N-representability conditions beyond T1 and T2: 5 electrons in 6 orbitals of MgS⁻ at 3.60 Å

MgS⁻, with its nuclei 3.60 Å apart along z. We keep 5 electrons in 6 localized ROHF/cc-pVTZ orbitals of the doublet, and freeze the other 24. Filled in the mean field: 1 = s(Mg), 2 = py(S). Half filled: 3 = pz(S). Empty: 4 = px(Mg), 5 = py(Mg), 6 = pz(Mg).

H = Σ h_pq E_pq + ½ Σ (pq|rs)(E_pq E_rs − δ_qr E_ps), where E_pq = a_p†a_q + b_p†b_q, and a and b annihilate up and down electrons. Our bounds are for this finite model, defined by these rounded integrals, with h_pq = h_qp, (pq|rs) = (qp|rs) = (rs|pq) and all others zero. All energies are in millihartree.
h11 = −798, h22 = −1180, h33 = −1201, h44 = −660, h55 = −659, h66 = −723, h13 = 70, h16 = −84, h25 = 43, h36 = −63
(11|11) = 272, (11|22) = 133, (11|33) = 144, (11|44) = 250, (11|55) = 250, (11|66) = 245, (22|22) = 430, (22|33) = 385, (22|44) = 137, (22|55) = 139, (22|66) = 176, (33|33) = 435, (33|44) = 146, (33|55) = 146, (33|66) = 193, (44|44) = 254, (44|55) = 225, (44|66) = 225, (55|55) = 254, (55|66) = 225, (66|66) = 255
(12|12) = 1, (13|13) = 6, (14|14) = 55, (15|15) = 55, (16|16) = 48, (23|23) = 23, (25|25) = 5, (26|26) = 3, (34|34) = 1, (35|35) = 1, (36|36) = 20, (45|45) = 14, (46|46) = 16, (56|56) = 16
(11|13) = 11, (11|16) = −3, (11|25) = 8, (11|36) = −22, (22|13) = −26, (22|16) = 27, (22|25) = −31, (22|36) = 50, (33|13) = −31, (33|16) = 30, (33|25) = −25, (33|36) = 57, (44|13) = 8, (44|16) = 9, (44|25) = 7, (44|36) = −17, (55|13) = 8, (55|16) = 9, (55|25) = 8, (55|36) = −17, (66|13) = −2, (66|16) = 18, (66|25) = 4, (66|36) = −16
(12|15) = 4, (12|23) = −2, (12|56) = 2, (13|16) = −12, (13|25) = 2, (13|36) = −5, (14|34) = 5, (14|46) = 8, (15|23) = −2, (15|26) = 3, (15|35) = 5, (15|56) = 8, (16|25) = 1, (16|36) = 1, (23|26) = 4, (23|35) = −2, (23|56) = −3, (24|45) = 1, (25|36) = −8, (26|35) = −1, (26|56) = 2, (34|46) = −2, (35|56) = −2

We want a narrow window on the energy E of the lowest doublet. What should we reach for if even the three-index conditions T1 and T2 aren't enough? The variational 2-RDM (two-electron reduced density matrix) lower bound, or bootstrap, is a semidefinite program. Its unknowns are the one- and two-body moments (expectation values), and it minimizes ⟨H⟩ under conditions that the true state meets. The moments that it finds, the minimizer, need not be those of any state. They can be taken real, and averaged over spin rotations and the changes of orbitals' signs that leave H unchanged. For an open shell, averaging over rotations makes the program smaller but the bound weaker. We start with the sum rules ⟨N⟩ = 5, ⟨E_pq N⟩ = 5⟨E_pq⟩ and ⟨S²⟩ = ¾, and with ⟨O†O⟩ ≥ 0 for every O that removes two electrons (the P condition), adds two (Q) or moves one (G). Once we have added the three-index conditions, we set a target for the gap. At each step we try several further conditions, and keep the cheapest that meets the target, or else the cheapest that gains at least nine tenths as much as the best.

For orbital 1, say, n1 = E11, m1 = 2 − n1, q1 = n1 − 1, S1 is its spin, and z1, s1 and d1 project on zero, single and double occupation. A configuration lists the number of electrons in each orbital. The upper bound comes from a trial state, here the lowest doublet eigenvector, at −2921.561. Its main configurations, with their weights rounded down, are 212000 92.4%, 012020 2.6%, 012200 2.6%, 012002 0.92%, 211001 0.62%, 210002 0.13%. Numbers are computed in floating point unless they are called proved. Proved bounds are rounded outwards. Unproved energies and gains can be off by 1 in their last digit, as we round them so that they add up. Working uses the printed numbers, an expectation value given without working uses the unrounded moments, and a 0 may be a small number rounded.

P, Q and G give −2929.819, which leaves a gap of 8.258. We show a few of the moments, rounded, in units of 10⁻⁴. We mostly pick ones that differ a lot from the trial state's, or that a test below depends on.
moment | meaning | trial state | minimizer
d6 | pz(Mg) doubly occupied | 109 | 277
m3 | holes in pz(S) | 130 | 4751
q2 | excess electrons in py(S) | −4 | 4198
s2 | py(S) singly occupied | 9983 | 5755
S3·S6 | spin correlation of pz(S) and pz(Mg) | −42 | −340
E63 | an electron from pz(S) to pz(Mg) | −1027 | −1048
E61² | a pair from s(Mg) to pz(Mg) | −1856 | −2715
Against the trial state, the minimizer changes the terms of H that move no electrons by +11.12. Among the others, it saves most on moving an electron from pz(S) to pz(Mg) (−5.28), then a pair from s(Mg) to pz(Mg) (−4.12), then two electrons from py(S) and pz(S) to py(Mg) and pz(Mg) (−2.56).

Erdahl's T1 condition is ⟨O†O + OO†⟩ ≥ 0 for any sum O of products of three annihilators. The three-body terms cancel. T2 is like T1, but for products of a creator followed by two annihilators. The negative eigenvalues of the whole T1 matrix, over spin orbitals, add up to −2147 in those units, with most weight on products of the orbitals 136 (29%), 116 (12%), 115 (9%) and 224 (8%). Those of T2 add up to −13516, led by 6†36 (6%), 5†36 (6%), 4†36 (5%) and 5†16 (4%).

To find the numbered tests, we scan thousands of simple inequalities at the minimizer, and pick a few that it breaks, favouring short ones with a large estimated gain.

(1) The spin of pz(S) can couple to pz(Mg) only while that holds one electron, and S3·S6 is −¾ in a singlet and ¼ in a triplet. So S3·S6 ≥ −¾ s6.
⟨¾ s6 + S3·S6⟩ = ¾(161) + (−340) ≈ −219, which is impossible. The trial state gives 11.2.

(2) The spin of pz(Mg) can't pair fully with py(S) and pz(S) at once. They have spin j ≤ 1, and its product with a spin ½ is at least −(j + 1)/2. So S6·(S2 + S3) ≥ −s6.
⟨s6 + S2·S6 + S3·S6⟩ = 161 + (−100) + (−340) = −279, which is impossible. The trial state gives 2.5.

T2′ extends T2 by letting each of its two squares add its own single annihilators, on any of the same orbitals, to O.
Adding all of T1, which costs 2695, leaves 5.841. Adding all of T2′ as well, which costs 30201, leaves 0.793.

Step 1. Together they give −2922.354, which leaves a gap of 0.793. We set a target of 0.04.
moment | meaning | trial state | minimizer
q2 | excess electrons in py(S) | −4 | 4494
s2 | py(S) singly occupied | 9983 | 5479
q2m3 | excess electrons in py(S) times holes in pz(S) | 1 | 4529
E61² | a pair from s(Mg) to pz(Mg) | −1856 | −2038
E31E61 | electrons from s(Mg) to pz(S) and from s(Mg) to pz(Mg) | −101 | 155
Against the trial state, the minimizer changes the terms of H that move no electrons by +0.96. Among the others, it saves most on moving a pair from s(Mg) to pz(Mg) (−0.87), then two electrons from s(Mg) to pz(S) and pz(Mg) (−0.61), then an electron from s(Mg) to pz(Mg) (−0.48).

(3) X = m3 − q2, or 3 less the electrons in py(S) and pz(S), takes integer values, so X² ≥ X.
⟨X⟩ = ⟨m3 − q2⟩ = 4679 − 4494 = 185
⟨X²⟩ = ⟨1 + m3 − s2 + 2 z3 − 2 q2m3⟩ = 10000 + 4679 − 5479 + 2(16) − 2(4529) = 174
⟨½X(X − 1)⟩ = ½(174) − ½(185) = −5.5, which is impossible. The trial state gives 21.8. Mixing in 5.5/27.3 ≈ 20% of the trial state would repair it, so alone it can close at most that much of the gap.

We can ask that a few orbitals have a positive reduced density matrix, with only the electron numbers and spins that the other orbitals can complete. Its higher moments are new unknowns, shared with any other condition on those orbitals. Three-positivity is ⟨O†O⟩ ≥ 0 for every O with terms of degree one and three, with the three-body moments as new unknowns.
A condition's cost is its number of Lagrange multipliers: one for an equation or inequality, and r(r + 1)/2 for each spin block with r rows, which makes 2034 for P, Q and G. Its least eigenvalue is that of its matrix at the current minimizer, in the moments' units, with a row for each distinct product of operators. Its gain is the rise in the bound when we add it and solve again. A density matrix has a row for each allowed state. Higher moments are chosen to make the least eigenvalue as large as possible, even where kept conditions share them.
To search for good orbitals for a type and size of condition, we find its least eigenvalue on up to 20 sets, and try those where it is lowest. Other candidates may just take the orbitals of a numbered test.
condition | cost | least eigenvalue | gain
(3) alone | 1 | – | 0.004
density matrix of {2,3,6} | 104 | −1.3 | 0.209
density matrix of {1,2,3,6} | 846 | −0.37 | 0.286
density matrix of {2,3,4,6} | 846 | −0.36 | 0.215
density matrix of {2,3,5,6} | 846 | −0.53 | 0.535
density matrices of all triples | 2080 | −1.3 | 0.266
three-positivity on {2,3,5,6} | 5732 | −5.4 | 0.229
three-positivity on {1,2,3,5,6} | 21330 | −9.2 | 0.611
three-positivity on {2,3,4,5,6} | 21330 | −5.4 | 0.233
We keep three-positivity on {1,2,3,5,6}, and the gap falls to 0.182.

Step 2. The unit is now 10⁻⁵.
moment | meaning | trial state | minimizer
m3 | holes in pz(S) | 1300 | 31181
q2 | excess electrons in py(S) | −37 | 29929
s2 | py(S) singly occupied | 99834 | 69809
E61² | a pair from s(Mg) to pz(Mg) | −18561 | −19462
E31E61 | electrons from s(Mg) to pz(S) and from s(Mg) to pz(Mg) | −1008 | 484

The Brillouin conditions are ⟨[H, E_pq]⟩ = 0, which holds in any eigenstate.
condition | cost | least eigenvalue | gain
Brillouin conditions | 15 | – | 0.000
density matrix of {1,3,4} | 104 | −1.2 | 0.005
density matrix of {1,2,3,6} | 846 | −0.43 | 0.126
density matrix of {1,3,4,6} | 846 | −0.46 | 0.018
density matrix of {2,3,5,6} | 846 | −1.1 | 0.158
three-positivity on {1,3,4,6} | 5732 | −14 | 0.014
three-positivity on {1,2,3,4,5} | 21330 | −15 | 0.006
three-positivity on {1,2,3,4,6} | 21330 | −17 | 0.014
We keep the density matrix of {2,3,5,6}, and the gap falls to 0.024.

These two additions cost 22176, and meet the target. Leaving out each addition in turn would lose 0.234 and 0.158. With our additions but without T2′, the gap would be 0.051. For the member of the multiplet with Sz = S, which S₊ annihilates, instead of the average over rotations, P, Q, G, T1 and T2′ alone would leave 0.178.

For the conditions that we kept, the Lagrange multipliers write H as a constant plus terms with nonnegative expectation values (a sum-of-squares certificate, too long to print). Rounding them and the trial state, checking in exact arithmetic and rounding the result outwards proves −2921.585 ≤ E ≤ −2921.561.
Evaluating the certificate in the trial state shows where the remaining gap is, rounded so as to add up: 0.001 in P, 0.008 in all of T2′, 0.014 in three-positivity on {1,2,3,5,6} and 0.001 in the density matrix of {2,3,5,6}. The other conditions have under 0.001 each.